Moment bounds for a linear bridge between two t₂g³ ions

The cluster has eight orbitals and 10 electrons, with model parameters in eV:
- ion A: orbitals xz, yz and xy at ε = −8.8, with xy raised by 0.3; U = 5, J = 0.8
- ligand L: orbitals x and y at ε = 0; no interaction
- ion B: orbitals xz, yz and xy at ε = −8.8, with yz raised by 0.3; U = 5, J = 0.8
Each atom has Σ εᵢnᵢ + U Σ nᵢ↑nᵢ↓, plus Kanamori's (U − 5J/2)nᵢnⱼ − 2J Sᵢ·Sⱼ + J(c†ᵢ↑c†ᵢ↓cⱼ↓cⱼ↑ + h.c.) for each pair of its orbitals. The hopping −t Σσ (c†ᵢσ cⱼσ + h.c.) has t = 0.6 for A(xz)–L(x), A(yz)–L(y), B(xz)–L(x) and B(yz)–L(y).

E(S) is this finite model's lowest energy with total spin S, measured from −36.6 eV, the rounded minimum without hopping. Do high-degree operators on single atoms or bilinears between atoms give the better lower bound?

Bounds are rounded outwards (lower ones down, upper ones up). Gaps and percentages come from the printed numbers, and those marked ≤ are rounded up.

Writing n(s) for n electrons with spin s, the interacting atoms have these lowest energies at and near their fillings:
- A and B: 2(0) at −13.4; 2(1) at −15; 3(1/2) at −15.954; 3(3/2) at −18.3; 4(0) at −13.830; 4(1) at −15.3

Without hopping, a lowest state has 3(3/2) on A, 4(0) on L and 3(3/2) on B, at −18.3 − 18.3. With it, numerical eigenvectors give E(0) ≤ −0.4630, E(1) ≤ −0.4582, E(2) ≤ −0.4486 and E(3) ≤ −0.4341. For certified lower bounds we minimize ⟨H⟩ over symmetric moments that make ⟨X†Y⟩ positive semidefinite for X and Y in one list for the whole cluster, in a state annihilated by Σnᵢ − 10, by the total Sᶻ − S and S⁺, and by operators that lead to an impossible sector. The list always has 1, c, c† and the bilinears within each atom.

One route adds the bilinears between atoms, which gives the D, Q and G conditions. The other makes each interacting atom's density matrix positive, and adds the spin-½ parts of its cubic operators c†cc and quintic ones c†c†ccc, with adjoints, in which just one orbital, a hopping one, appears an odd number of times. For example, with A's orbitals numbered in order, the commutator of c₁↑ with that atom's energy is −8.8c₁↑ + 5n₁↓c₁↑ + 2.6n₂↑c₁↑ + 3.4n₂↓c₁↑ − 0.8S⁻₂c₁↓ + 0.8c†₁↓c₂↓c₂↑ + 2.6n₃↑c₁↑ + 3.4n₃↓c₁↑ − 0.8S⁻₃c₁↓ + 0.8c†₁↓c₃↓c₃↑. Spin dressing adds Sᶻc↑ + S⁻c↓, with an ion's spin and another atom's hopping electron.

constraints | moments for each S | seconds | E(0) ≥ | E(1) ≥ | E(2) ≥ | gap/|E(0)|
atomic density matrices | 182, 378, 378 | 1.4 | −0.894 | −0.794 | −0.617 | 93%
those + cubic | 336, 686, 686 | 2.9 | −0.4814 | −0.4784 | −0.4675 | 4.0%
those + cubic + quintic | 1742, 3498, 3498 | 76 | −0.4768 | −0.4745 | −0.4631 | 3.0%
DQG | 280, 678, 678 | 1.7 | −0.4707 | −0.4630 | −0.4497 | 1.7%
DQG + atomic density matrices | 338, 798, 798 | 3.3 | −0.4707 | −0.4630 | −0.4497 | 1.7%
both routes | 1842, >3600, >3600 | 3.8 | −0.4679 | not solved | not solved | 1.1%
both + spin dressing | 2160, >3600, >3600 | 5.6 | −0.4642 | not solved | not solved | 0.26%

For the singlet, which hopping takes down to −0.463 eV, the atomic route leaves 1.8 times the gap that DQG does. The trial states put the triplet 4.8 meV above the singlet, but the best bracket on E(1) is 4.8 meV wide, so the table doesn't prove that order. These are some uncertified optimal moments for S = 0, each rounded on its own, where a hop is Σσ (c†c + h.c.).

mean of | first row | with cubic | DQG | last row | trial state, symmetrized
electrons in A(xz) | 1.058 | 1.063 | 1.039 | 1.037 | 1.037
electrons in A(yz) | 1.001 | 1.016 | 1.039 | 1.038 | 1.037
electrons in A(xy) | 1.000 | 1.000 | 1.000 | 1.000 | 1.000
electrons in L(x) | 1.870 | 1.920 | 1.922 | 1.925 | 1.925
electrons in L(y) | 1.870 | 1.923 | 1.929 | 1.931 | 1.932
electrons in B(xz) | 1.058 | 1.065 | 1.039 | 1.038 | 1.037
electrons in B(yz) | 1.000 | 1.013 | 1.032 | 1.031 | 1.031
electrons in B(xy) | 1.142 | 1.000 | 1.000 | 1.000 | 1.000
spin squared on A | 3.647 | 3.604 | 3.609 | 3.616 | 3.618
spin squared on B | 3.400 | 3.605 | 3.619 | 3.626 | 3.627
hop A(xz)–L(x) | 0.696 | 0.409 | 0.400 | 0.391 | 0.389
hop A(yz)–L(y) | 0.696 | 0.407 | 0.397 | 0.389 | 0.386
hop L(x)–B(xz) | 0.696 | 0.408 | 0.401 | 0.392 | 0.390
hop L(y)–B(yz) | 0.696 | 0.395 | 0.370 | 0.360 | 0.358
spin product of A and B | −3.469 | −3.576 | −3.562 | −3.571 | −3.572

Scaling every hopping changes the comparison as follows.

S | factor | E(S) ≤ | with cubic | gap | DQG | gap
0 | 0.25 | −0.029293 | −0.02976 | 1.6% | −0.029332 | 0.13%
0 | 0.5 | −0.11688 | −0.1194 | 2.2% | −0.11746 | 0.50%
0 | 2 | −1.7887 | −1.939 | 8.4% | −1.8501 | 3.4%
0 | 4 | −6.3772 | −7.001 | 9.8% | −6.557 | 2.8%
1 | 0.25 | −0.029271 | −0.02973 | 1.6% | −0.029292 | 0.072%
1 | 0.5 | −0.11654 | −0.1192 | 2.3% | −0.11687 | 0.28%
1 | 2 | −1.7398 | −1.912 | 9.9% | −1.7809 | 2.4%
1 | 4 | −6.1881 | −6.829 | 10% | −6.315 | 2.1%
2 | 0.25 | −0.029226 | −0.02951 | 0.97% | −0.029232 | ≤0.03%
2 | 0.5 | −0.11584 | −0.1178 | 1.7% | −0.11593 | 0.078%
2 | 2 | −1.6376 | −1.805 | 10% | −1.6454 | 0.48%
2 | 4 | −5.3757 | −5.991 | 11% | −5.3895 | 0.26%